Entropy of multiple bonds with restricted valence on the square lattice

Each edge of the infinite square lattice has a bond order from 0 to 3, and the four orders at a vertex must sum to 2, 3, 4, 5, 6, 7 or 8. All such assignments have weight 1. Bound κ = lim Z^(1/N), where Z sums these weights on a rectangle of N vertices, with the outgoing edges free. The entropy per vertex is ln κ.

Bounds are rounded outwards (lower ones down, upper ones up), and the gaps between them come from the printed numbers.

Let λₙ and μₙ be the growth factors of Z per row on an open strip and on a cylinder, with rows of n vertices. Building Z column by column instead uses a matrix S that is symmetric, because the weights are mirror symmetric. Rayleigh's principle for S, with half of a strip as trial vector, gives κ^(n−m) ≥ λₙ/λₘ for even m < n, and tr Sⁿ gives κⁿ ≤ μₙ for even n (Calkin–Wilf).

Each growth factor is the top eigenvalue of a transfer matrix T, in which a row stands for the n edges that lead to the next. Rows equivalent under spatial symmetry form one class. Entry (i, j) sums the weights of all rows of class j that can follow one of class i. Rows that are forbidden, or that nothing can follow, are left out.

With no vertices a row is one free edge, so λ₀ = 4.
Strip of 1, on 0, 1, 2, 3: T = [13 15 16 15; 15 16 15 13; 16 15 13 10; 15 13 10 6] maps (13, 13, 12, 10) to (706, 713, 659, 544), so 706/13 ≤ λ₁ ≤ 659/12. Numerically, λ₁ ≈ 54.632.
Strip of 2, on 00, 01, 02, 03, 11, 12, 13, 22, 23, 33: T = [45 100 104 96 57 120 112 64 120 57; 50 109 108 96 60 120 108 60 109 50; 52 108 104 89 56 108 93 52 90 39; 48 96 89 73 48 88 71 40 63 24; 57 120 112 96 64 120 104 57 100 45; 60 120 108 88 60 109 90 50 84 36; 56 108 93 71 52 90 69 39 60 23; 64 120 104 80 57 100 78 45 72 30; 60 109 90 63 50 84 60 36 53 20; 57 100 78 48 45 72 46 30 40 14] maps (52, 52, 48, 39, 53, 49, 41, 46, 39, 33) to (39274, 39345, 36045, 29463, 39867, 36951, 30649, 34667, 29174, 24981), so 30649/41 ≤ λ₂ ≤ 24981/33. Numerically, λ₂ ≈ 752.99.
Cylinder of 2, joined both ways round, on 00, 01, 02, 03, 11, 12, 13, 22, 23, 33: T = [13 26 26 24 15 30 28 16 30 15; 13 28 27 24 15 30 27 15 28 13; 13 27 26 22 14 27 24 13 23 10; 12 24 22 18 12 22 18 10 16 6; 15 30 28 24 16 30 26 15 26 13; 15 30 27 22 15 28 23 13 23 10; 14 27 24 18 13 23 19 10 16 6; 16 30 26 20 15 26 20 13 20 10; 15 28 23 16 13 23 16 10 16 6; 15 26 20 12 13 20 12 10 12 6] maps (18, 18, 16, 13, 18, 17, 14, 16, 14, 12) to (3458, 3428, 3119, 2532, 3492, 3246, 2703, 3104, 2655, 2356), so 2655/14 ≤ μ₂ ≤ 2356/12. Numerically, μ₂ ≈ 192.57.

Each eigenvalue lies between a Rayleigh quotient and the largest ratio (Tv)ᵢ/vᵢ of a positive vector (Collatz–Wielandt), and what follows uses those enclosures unrounded, or the exact values. The table takes the best m, and gives the least gap so far in ln κ over the entropy, Δ ≈ 2.62 per vertex. The time at n = 5 includes finding μ₅.
n | m | κ ≥ | κ ≤ | gap/Δ | time
1 | 0 | 13.6579 | – | – | <0.01 s
2 | 0 | 13.7202 | 13.8769 | 0.43% | <0.01 s
3 | 2 | 13.7739 | – | 0.28% | <0.01 s
4 | 2 | 13.7743 | 13.7756 | 0.0036% | 0.02 s
5 | 4 | 13.77467 | – | 0.0026% | 0.07 s
6 | 4 | 13.774683 | 13.774697 | 3.9×10⁻⁵% | 0.3 s
7 | 6 | 13.774686 | – | 3.0×10⁻⁵% | 0.3 s
8 | 6 | 13.77468642 | 13.77468661 | 5.3×10⁻⁷% | 6 s
9 | 8 | 13.77468645 | – | 4.4×10⁻⁷% | 7 s

Parity matters here: λ₂/λ₁ = 13.7829 exceeds κ and μ₃^(1/3) = 13.7660 is below κ.

Altogether 13.77468645 ≤ κ ≤ 13.77468661, so 2.622832592 ≤ ln κ ≤ 2.622832605. With activities exp(∓0.0005/2) for state 3, μ₈ gives κ ≤ 13.77344666 and κ ≤ 13.77592684. By convexity, with κ ≥ 13.77468645, its share ρ of the edges obeys 0.180018 ≤ ρ ≤ 0.180089.